Bose–Hubbard model on the stacked honeycomb lattice at fixed chemical potential: moment bootstrap

Each site of the infinite stacked honeycomb lattice (honeycomb layers directly above one another) holds any number of bosons, n = b†b. A site has 3 in-plane bonds and 2 interlayer bonds.
H = −Σ_in-plane (b_i†b_j + h.c.) − ¼ Σ_interlayer (b_i†b_j + h.c.) + 4 Σ n_i(n_i − 1) − 11 Σ n_i.
Bound e, the lowest energy per site over all particle numbers.

Bounds and proved ranges are rounded outwards (lower ends down, upper ends up). Gaps come from the rounded bounds.

For a first lower bound, dropping (b_i − b_j)†(b_i − b_j) ≥ 0 from every bond leaves 4n(n − 1) − (29/2)n on each site. For n = 0, 1, 2, … this convex function starts 0, −29/2, −21, −39/2, −10, so e ≥ −21.

Trial states give the upper bounds −17.372 from a mean-field product with ⟨n⟩ = 2.17 and |⟨b⟩| = 1.31; −17.446 from a product of clusters of 4 sites.

The bootstrap works with the moments of a large periodic lattice's ground state, which stays a ground state when averaged over the space group, complex conjugation and the global phase. Let 1 be a neighbour of site 0 across an in-plane bond and 2 be a neighbour across an interlayer bond, and average over the choices. Then
e = −11⟨n⟩ + 4⟨b†²b²⟩ − 3⟨b₀†b₁⟩ − ½⟨b₀†b₂⟩.
Minimizing this under constraints that the ground state obeys gives a lower bound. For any operators O, the matrix ⟨O†O′⟩ is positive (positivity), and ⟨[H, O]⟩ = 0 (stationarity). As no O can lower the energy, the matrix G(O, O′) = ½⟨O†[H, O′] + O′†[H, O]⟩ is positive too (stability). For example,
G(b, b) = 11⟨n⟩ − 8⟨b†²b²⟩ + 3⟨b₀†b₁⟩ + ½⟨b₀†b₂⟩
G(b†, b†) = −11 + 5⟨n⟩ + 8⟨b†²b²⟩ − 3⟨b₀†b₁⟩ − ½⟨b₀†b₂⟩
G(n, n) = 3⟨b₀†b₁⟩ + ½⟨b₀†b₂⟩
G(b², b²) = 14⟨b†²b²⟩ − 16⟨b†³b³⟩ + 6⟨b₀†²b₀b₁⟩ + ⟨b₀†²b₀b₂⟩
G(b†b², b†b²) = 3⟨b†²b²⟩ − 13⟨b†³b³⟩ − 8⟨b†⁴b⁴⟩ + 6⟨b₀†²b₀b₁⟩ + ⟨b₀†²b₀b₂⟩ + 3⟨b₀†³b₀²b₁⟩ + ½⟨b₀†³b₀²b₂⟩
G(b†², b†²) = −28 + 40⟨n⟩ + 82⟨b†²b²⟩ + 16⟨b†³b³⟩ − 12⟨b₀†b₁⟩ − 2⟨b₀†b₂⟩ − 6⟨b₀†²b₀b₁⟩ − ⟨b₀†²b₀b₂⟩
G(b, b†b²) = 3⟨b†²b²⟩ − 8⟨b†³b³⟩ + 3⟨b₀†²b₀b₁⟩ + ½⟨b₀†²b₀b₂⟩

The first rung is positivity for the operators 1, b₀², b₀³, and b, b† and n on site 0 and its 5 neighbours. Later rungs add stationarity and stability, which grow with the moments in use, and these groups of operators with their adjoints (not counting any that the first rung has):
hops (10 operators): b_i†b_j, n_j on bonds at site 0
far (28 operators): b within two steps
cubics (52 operators): b_i, n_i b_i, n_i b_j, b_i†b_j² on the hops' bonds
pairs (21 operators): b_i², b_i b_j there
quartics (31 operators): b_i†²b_i², b_i†²b_i b_j, n_i n_j there
integers: ⟨O†(n₀ − m)(n₀ − m − 1)O′⟩ is positive, for m = 0…3 and O of degree 2 or less
Each dual certificate is checked in interval arithmetic. Its residual is controlled by a priori bounds ⟨b†ᵏbᵏ⟩ ≤ 2.9, 5.1, 7.3, 7.7, … for k = 1, 2, …, which follow from G(bᵏ, bᵏ) ≥ 0.

Each row keeps the earlier constraints. Where there was a choice, the first column shows the gap that each candidate would leave, and the best was taken. Gaps to −17.446 are relative to the size of the best trial state's hopping energy, which is 6.07.
gap if added | added | moments | largest matrix | e ≥ | gap | seconds (other candidates excluded)
– | first rung | 13 | 7 | −21.391 | 65% | 0.02
– | stationarity and stability | 23 | 7 | −21.391 | 65% | 0.03
hops 14%, far 65%, cubics 25%, pairs 65%, quartics 43%, integers 59% | hops | 105 | 17 | −18.302 | 14% | 0.08
far 14%, cubics 10%, pairs 11%, quartics 8.3%, integers 14% | quartics | 243 | 48 | −17.951 | 8.3% | 0.2
far 8.3%, cubics 7.3%, pairs 8.3%, integers 8.0% | cubics | 631 | 48 | −17.889 | 7.3% | 0.9
far 5.6%, pairs 7.3%, integers 7.3% | far | 869 | 48 | −17.784 | 5.6% | 2
pairs 5.6%, integers 5.5% | integers | 869 | 48 | −17.782 | 5.5% | 2
– | pairs | 869 | 48 | −17.781 | 5.5% | 3
The last rung has 88 stationarity equations. Its gap is 11% without stability, 10%* without quartics, 8.0% without cubics, 7.9% without hops, 7.2% without far, 5.7% without stationarity, 5.6% without integers and still 5.5% without pairs. An asterisk means that the solver stalled short of the optimum, and the entry is the best that was certified with those constraints or some of them.

Some optimal moments of the first and last rungs follow. They are uncertified, and quantities at an optimum use their unrounded values. Extremizing a moment on the last rung, with the energy held below the best trial state's, proves a range for it. A dash marks a first-rung moment that isn't in e.
moment | first rung | last rung | proved range
⟨n⟩ | 2.31 | 2.18 | 2.05 to 2.30
⟨b†²b²⟩ | 3.04 | 3.11 | 2.64 to 3.50
⟨b₀†b₁⟩ | 2.31 | 1.78 | 1.53 to 1.90
⟨b₀†b₂⟩ | 2.31 | 1.68 | 0.80 to 1.85
⟨n₀n₁⟩ | – | 4.66 | 4.09 to 5.15
⟨b†³b³⟩ | – | 2.42 | 1.70 to 2.99
At the last optimum, G(b, b†b²)² ≤ G(b, b) G(b†b², b†b²) reads 1.00² ≤ 5.34 × 3.72. The density is strictly between 2 and 3, which excludes a Mott insulator of integer filling. In all, −17.781 ≤ e ≤ −17.446. Fitted to the last rung's moments, the operator A ≈ b₀ + 1.19n₀b₀ − 0.91 Σ_in-plane b_j − 0.23 Σ_interlayer b_j + 0.18n₀ Σ_in-plane b_j + 0.059n₀ Σ_interlayer b_j − 0.15 Σ_in-plane n_j b_j − 0.15 Σ_interlayer n_j b_j has ⟨A†A⟩ = 0.036 before rounding, against 2.2 for its first term alone, so its square is a nearly tight constraint.

With stationarity, stability, hops, quartics and cubics added, at other chemical potentials:
coefficient of Σ n | e ≥ | trial state's e | ⟨n⟩
−7 | −10.19 | −9.79 | 1.45 to 1.85
−9 | −13.79 | −13.36 | 1.71 to 2.10
−13 | −22.51 | −22.04 | 2.24 to 2.60
−15 | −27.65 | −27.15 | 2.50 to 2.85